Sums of squares for a spin-½ chain with XXX, YXY and XZ terms

Each site n ∈ ℤ has a spin ½, with Pauli matrices Xₙ, Yₙ, Zₙ, and

H = Σₙ [−XₙXₙ₊₁Xₙ₊₂ − 0.5 YₙXₙ₊₁Yₙ₊₂ + XₙZₙ₊₁].

Bound the ground-state energy per site, e, by writing H as a constant plus squares.

Bounds are rounded outwards (lower ones down, upper ones up), but values after ≈ are rounded to the nearest. Gaps come from the printed numbers.

Term by term, e ≥ −2.5. Anticommuting terms do better, with a term shared among its translates where that helps: (−0.5Y₁X₂Y₃ − X₂X₃X₄ + 0.5X₂Z₃ + 0.5X₃Z₄)² = 1.75, so e ≥ −√1.75 ≥ −1.323.

A square A†A has a nonnegative mean, and a Pauli string's lies in [−1, 1]. Write ≃ for equality once summed over translates.
A = 8 + 3X₂Z₃ + 3X₃Z₄ − 3Y₁X₂Y₃ − 6X₂X₃X₄ has A†A = 127 + 48X₂Z₃ + 48X₃Z₄ − 48Y₁X₂Y₃ − 96X₂X₃X₄ ≃ 127 + 96X₁Z₂ − 96X₁X₂X₃ − 48Y₁X₂Y₃.
The summand of H is then ≃ (1/96) A†A − 127/96, so e ≥ −127/96 ≈ −1.3229. That does no better than the anticommuting sets.

Matrix-product states of bond dimension χ give e ≤ −1.176 (χ = 2) and −1.194 (χ = 4 to 32). The best product state found has −1.1543, which puts the correlation energy at about 0.0397. Gaps to −1.194 below are fractions of that.

A semidefinite program finds the best squares built from all strings, of limited length, in a window of sites, with leftover terms of H bounded by their size:

most factors | most sites spanned | window | strings | e ≥ | gap | time
1 | 1 | 4 | 13 | −2.5 | 33× | 0.01 s
1 | 1 | 12 | 37 | −2.5 | 33× | 0.01 s
2 | 2 | 4 | 40 | −1.340 | 368% | 0.02 s
2 | 2 | 10 | 112 | −1.314 | 302% | 0.2 s
2 | 3 | 6 | 100 | −1.255 | 154% | 0.2 s
3 | 3 | 4 | 112 | −1.291 | 244% | 0.1 s
3 | 3 | 6 | 208 | −1.229 | 88% | 2 s
2 | 3 | 10 | 184 | −1.247 | 134% | 2 s

So −1.229 ≤ e ≤ −1.194. The lower bound comes from the row (3, 3, 6), by a separate certificate that is not printed. The row (2, 3, 6) falls from −1.255 to −1.282 when the squares may not use Yₙ anywhere, −1.277 without Xₙ, −1.273 without XₙYₙ₊₁, −1.270 without XₙXₙ₊₁, −1.262 without YₙXₙ₊₂, −1.261 without XₙZₙ₊₁, −1.261 without ZₙXₙ₊₁ and −1.260 without XₙXₙ₊₂. Other strings, which it uses no more than these, were not tested.

uncertified mean | best row's optimum | trial state
XₙXₙ₊₁Xₙ₊₂ | 0.789 | 0.814
YₙXₙ₊₁Yₙ₊₂ | 0.306 | 0.141
XₙZₙ₊₁ | −0.287 | −0.311